BF¹²⁺ at a bond length of 0.2: a two-sided bound from Temple's inequality, with a James–Coolidge function

Electrons 1 and 2 move around two fixed nuclei on the z axis: A, of charge 9, at z = −0.1, and B, of charge 5, at z = 0.1. Electron 1's distances from them are a₁ and b₁, electron 2's are a₂ and b₂, u is the distance between the electrons, and ∇ acts on the coordinates of both. E is the ground-state energy. In atomic units, without the constant Coulomb energy between A and B,
  H = −∇²/2 + V, with V = −9/a₁ − 9/a₂ − 5/b₁ − 5/b₂ + 1/u.
The task is to bound E from both sides, without a basis set. Proved bounds are rounded outwards at each step, starting from unrounded values, and the window comes from the printed bounds.

Use the prolate spheroidal coordinates λ₁ = (a₁ + b₁)/0.2 and μ₁ = (a₁ − b₁)/0.2, let p₁ = λ₁² − μ₁², and likewise for electron 2, so that V = 1/u − 140λ₁/p₁ − 140λ₂/p₂ + 40μ₁/p₁ + 40μ₂/p₂. The ground state is unique and positive, so it is a function of λ₁, μ₁, λ₂, μ₂ and u that is symmetric in 1 and 2. With Δ = ∇²,
  |∇λ₁|² = 100(λ₁² − 1)/p₁, |∇μ₁|² = 100(1 − μ₁²)/p₁, |∇u|² = 2, Δλ₁ = 200λ₁/p₁, Δμ₁ = −200μ₁/p₁, Δu = 4/u,
  ∇λ₁·∇u = (λ₁(p₁ − λ₂² − μ₂² + 100u²) + 2λ₂μ₁μ₂)/(2up₁),
  ∇μ₁·∇u = −(μ₁(−p₁ − λ₂² − μ₂² + 100u²) + 2λ₁λ₂μ₂)/(2up₁),
and likewise with 1 and 2 exchanged. The other products of gradients are 0.

Let E₁ be the next level among states of this form. On these states (H − E)(H − E₁) ≥ 0, as no level lies between. For a trial state with mean ⟨H⟩ < E₁ and variance σ² = ⟨H²⟩ − ⟨H⟩², that gives
  ⟨H⟩ − σ²/(E₁ − ⟨H⟩) ≤ E ≤ ⟨H⟩ (Temple's inequality).
E₁ may be replaced by a proved lower bound that is still above ⟨H⟩, but not by a variational estimate, which is too high. So first bound E₁ from below.

Leaving out the repulsion can only lower each level, and leaves sums of two orbital energies. The two orbitals have opposite angular momenta about the axis, and a larger angular momentum costs more. The lowest such state of this form is 1σ², and every other is at least as high as 1σ2σ or 1π².

To bound the orbital energies from below, let T = (k² − ∇²)/2 for one electron, and let −U be its attraction to the nuclei. By the Birman–Schwinger principle, it has as many levels below −k²/2 as kT⁻¹U has eigenvalues above k. For one nucleus of charge Z, that operator's eigenvalues are Z/n, and its eigenfunctions are the Sturmians of shell n, which are hydrogen-like orbitals that all have the exponent k. Keep the shells n ≤ N on each nucleus, and raise its other eigenvalues to Z/(N + 1). The result is the constant 14/(N + 1) plus an operator of finite rank, whose eigenvalues come from the Sturmians' overlaps, such as (1 + kR) exp(−kR) for two 1s Sturmians a distance R apart. Solving for k, separately for each parity in x and y, gives these lower bounds:
  orbital | N = 1 | N = 2 | N = 3
  1σ | −71.41 | −67.75 | −66.94
  2σ | −36.83 | −30.86 | −29.77
  1π | −24.51 | −22.81 | −22.61
Those for N = 3 were verified in interval arithmetic. They give −96.71 for 1σ2σ and −45.22 for 1π², which proves E₁ ≥ −96.71.

Now take ψ = P exp(−S), with P a polynomial and S = α(λ₁ + λ₂) + β(μ₁ + μ₂). Then
  Hψ = (WP + ∇S·∇P − ΔP/2) exp(−S), with W = V + ΔS/2 − |∇S|²/2.
If every term of P has a factor 1 + u/2 or u², the pole 1/u cancels. The variance is the mean square of Hψ/ψ − ⟨H⟩, the deviation of the local energy. The tables of regions show where that is large, but do not steer the search. Each round screens the unused terms in a fixed list of 46, with rough integrals and exponents. It shortlists the three that look best and, at random, up to three that look poorer, optimizes these more accurately, and keeps whichever gives the least σ². From round 4 on, it also keeps the runner-up, not counting near-ties, if that cuts σ² by a further 12% or so. For each state that is kept, P is optimized again after S is rounded. These rounds are only computed, and the last state is then treated rigorously.

Start with S = 1.08(λ₁ + λ₂) + 0.66(μ₁ + μ₂) and P = 1 + u/2.
Then ⟨H⟩ ≈ −125.7 and σ² ≈ 200. Temple's correction is about 200/29 ≈ 6.9.

Round 1. Of five regions, which may overlap, these have the largest shares of the variance:
  region | probability | share of σ² | mean deviation there
  an electron within 0.05 of a nucleus | 14% | 67% | −7
  μ₁μ₂ > 0.4 | 19% | 13% | −2
  μ₁μ₂ < −0.4 | 6% | 36% | −19
With the parameters that minimize σ² for each shortlisted term:
  term | its coefficient | ⟨H⟩ | σ²
  (1 + u/2)(λ₁μ₂² + λ₂μ₁²) | 0.078 | −126.56 | 58.1
  (1 + u/2)(μ₁² + μ₂²) | 0.20 | −126.66 | 13.1
  u⁴ | no gain (meaning under about 1%)
  (1 + u/2)(λ₁μ₁² + λ₂μ₂²) | 0.16 | −126.44 | 56.5
  (1 + u/2)(λ₁²μ₁ + λ₂²μ₂) | −0.022 | −125.14 | 184
Keep (1 + u/2)(μ₁² + μ₂²). Rounded, S = 1.07(λ₁ + λ₂) + 0.44(μ₁ + μ₂) and P = (1 + u/2)(1 + 0.2(μ₁² + μ₂²)).
Then ⟨H⟩ ≈ −126.66 and σ² ≈ 13. Temple's correction is about 13/30 ≈ 0.43.

Round 2. Of five regions, which may overlap, these have the largest shares of the variance:
  region | probability | share of σ² | mean deviation there
  u < 0.1 | 9% | 21% | −4
  an electron within 0.05 of a nucleus | 14% | 35% | within ±0.5
  μ₁μ₂ > 0.4 | 16% | 20% | −2.1
With the parameters that minimize σ² for each shortlisted term:
  term | its coefficient | ⟨H⟩ | σ²
  (1 + u/2)(μ₁³ + μ₂³) | 0.031 | −126.67 | 8.69
  u²(λ₁ + λ₂) | −0.098 | −126.69 | 9.99
  (1 + u/2)(λ₁μ₁μ₂ + λ₂μ₁μ₂) | 0.010 | −126.66 | 12.3
  (1 + u/2)(λ₁λ₂μ₁ + λ₁λ₂μ₂) | −0.0042 | −126.66 | 12.7
  u²(λ₁μ₂ + λ₂μ₁) | 0.047 | −126.66 | 12.7
  u² | −0.69 | −126.70 | 8.43
Keep u². Rounded, S = 1.05(λ₁ + λ₂) + 0.44(μ₁ + μ₂) and P = (1 + u/2)(1 + 0.2(μ₁² + μ₂²)) − 0.7u².
Then ⟨H⟩ ≈ −126.70 and σ² ≈ 8.6. Temple's correction is about 8.6/30 ≈ 0.29.

Round 3. Of five regions, which may overlap, these have the largest shares of the variance:
  region | probability | share of σ² | mean deviation there
  an electron within 0.05 of a nucleus | 14% | 46% | −1
  μ₁μ₂ > 0.4 | 17% | 20% | −0.6
  μ₁μ₂ < −0.4 | 9% | 22% | −1.4
With the parameters that minimize σ² for each shortlisted term:
  term | its coefficient | ⟨H⟩ | σ²
  λ₁λ₂(1 + u/2) | no gain
  (1 + u/2)(μ₁³ + μ₂³) | 0.028 | −126.71 | 4.46
  u³(μ₁ + μ₂) | 0.24 | −126.70 | 8.27
  u³(μ₁³ + μ₂³) | 0.40 | −126.70 | 7.39
  u²(μ₁³ + μ₂³) | 0.25 | −126.71 | 6.21
Keep (1 + u/2)(μ₁³ + μ₂³). Rounded, S = 1.054(λ₁ + λ₂) + 0.47(μ₁ + μ₂) and P = (1 + u/2)(1 + 0.21(μ₁² + μ₂²) + 0.03(μ₁³ + μ₂³)) − 0.7u².
Then ⟨H⟩ ≈ −126.71 and σ² ≈ 4.5. Temple's correction is about 4.5/30 ≈ 0.15.

Round 4. Of five regions, which may overlap, these have the largest shares of the variance:
  region | probability | share of σ² | mean deviation there
  u < 0.1 | 9% | 23% | −1.3
  an electron within 0.05 of a nucleus | 14% | 48% | 0.3
  μ₁μ₂ > 0.4 | 17% | 35% | 0.3
With the parameters that minimize σ² for each shortlisted term:
  term | its coefficient | ⟨H⟩ | σ²
  (1 + u/2)(μ₁²μ₂ + μ₁μ₂²) | −0.0099 | −126.71 | 4.16
  μ₁μ₂u² | −0.26 | −126.71 | 4.06
  u³(λ₁μ₁ + λ₂μ₂) | no gain
  (1 + u/2)(λ₁²λ₂ + λ₁λ₂²) | no gain
  (1 + u/2)(λ₁²μ₁ + λ₂²μ₂) | 0.0028 | −126.71 | 4.19
Keep μ₁μ₂u². Rounded, S = 1.055(λ₁ + λ₂) + 0.474(μ₁ + μ₂) and P = (1 + u/2)(1 + 0.21(μ₁² + μ₂²) + 0.03(μ₁³ + μ₂³)) − 0.7u² − 0.3μ₁μ₂u².
Then ⟨H⟩ ≈ −126.71 and σ² ≈ 4.1. Temple's correction is about 4.1/30 ≈ 0.14.

Round 5. Of five regions, which may overlap, these have the largest shares of the variance:
  region | probability | share of σ² | mean deviation there
  u < 0.1 | 9% | 21% | −0.8
  an electron within 0.05 of a nucleus | 14% | 48% | 0.8
  μ₁μ₂ > 0.4 | 17% | 29% | 0.3
With the parameters that minimize σ² for each shortlisted term:
  term | its coefficient | ⟨H⟩ | σ²
  (1 + u/2)(μ₁²μ₂ + μ₁μ₂²) | −0.011 | −126.71 | 3.68
  (1 + u/2)(λ₁²μ₂ + λ₂²μ₁) | no gain
  u²(λ₁μ₁² + λ₂μ₂²) | −0.062 | −126.71 | 3.79
One more, within 2% of the best, is left out of the table.
Keep (1 + u/2)(μ₁²μ₂ + μ₁μ₂²). Rounded, S = 1.055(λ₁ + λ₂) + 0.468(μ₁ + μ₂) and P = (1 + u/2)(1 + 0.2(μ₁² + μ₂²) + 0.027(μ₁³ + μ₂³) − 0.01(μ₁²μ₂ + μ₁μ₂²)) − 0.7u² − 0.3μ₁μ₂u².
Then ⟨H⟩ ≈ −126.71 and σ² ≈ 3.8. Temple's correction is about 3.8/30 ≈ 0.13.

Round 6. With the parameters that minimize σ² for each shortlisted term:
  term | its coefficient | ⟨H⟩ | σ²
  μ₁μ₂u³ | 0.95 | −126.71 | 3.46
  (1 + u/2)(λ₁λ₂μ₁ + λ₁λ₂μ₂) | no gain
  (1 + u/2)(λ₁²μ₂ + λ₂²μ₁) | no gain
Two more, within 2% of the best, are left out of the table.
Keep μ₁μ₂u³. Rounded, S = 1.055(λ₁ + λ₂) + 0.469(μ₁ + μ₂) and P = (1 + u/2)(1 + 0.2(μ₁² + μ₂²) + 0.027(μ₁³ + μ₂³) − 0.01(μ₁²μ₂ + μ₁μ₂²)) − 0.7u² − 0.7μ₁μ₂u² + 0.9μ₁μ₂u³.
Then ⟨H⟩ ≈ −126.71 and σ² ≈ 3.6. Temple's correction is about 3.6/30 ≈ 0.12.

Round 7. Of five regions, which may overlap, these have the largest shares of the variance:
  region | probability | share of σ² | mean deviation there
  u < 0.1 | 9% | 20% | −0.4
  an electron within 0.05 of a nucleus | 14% | 51% | 0.1
  μ₁μ₂ > 0.4 | 17% | 31% | 0.1
With the parameters that minimize σ² for each shortlisted term:
  term | its coefficient | ⟨H⟩ | σ²
  (1 + u/2)(λ₁²μ₁ + λ₂²μ₂) | 0.0022 | −126.72 | 3.32
  μ₁μ₂(1 + u/2) | no gain
  u²(λ₁μ₁μ₂ + λ₂μ₁μ₂) | no gain
Two more, within 2% of the best, are left out of the table.
Keep (1 + u/2)(λ₁²μ₁ + λ₂²μ₂). Rounded, S = 1.05(λ₁ + λ₂) + 0.47(μ₁ + μ₂) and P = (1 + u/2)(1 + 0.205(μ₁² + μ₂²) + 0.03(μ₁³ + μ₂³) − 0.01(μ₁²μ₂ + μ₁μ₂²) + 0.002(λ₁²μ₁ + λ₂²μ₂)) − 0.7u² − 0.7μ₁μ₂u² + μ₁μ₂u³.
Then ⟨H⟩ ≈ −126.71 and σ² ≈ 3.4. Temple's correction is about 3.4/30 ≈ 0.11.
In one more round, the best shortlisted term cuts σ² by less than 4%, so stop here.

For the last state kept, Neumann's expansion of 1/u reduces the integrals to one dimension, where they were enclosed in interval arithmetic. One term of (Hψ)² has a factor 1/u², which that expansion can't treat. It is the square of a vector's component along the line between the electrons, and where they are close it was bounded by the whole vector's square, which adds a little to the variance. The result is ⟨H⟩ ≈ −126.7136 and σ² ≤ 3.43. Temple's correction is at most 3.43/30.0 ≤ 0.115, which proves −126.829 ≤ E ≤ −126.713, a window of 0.12.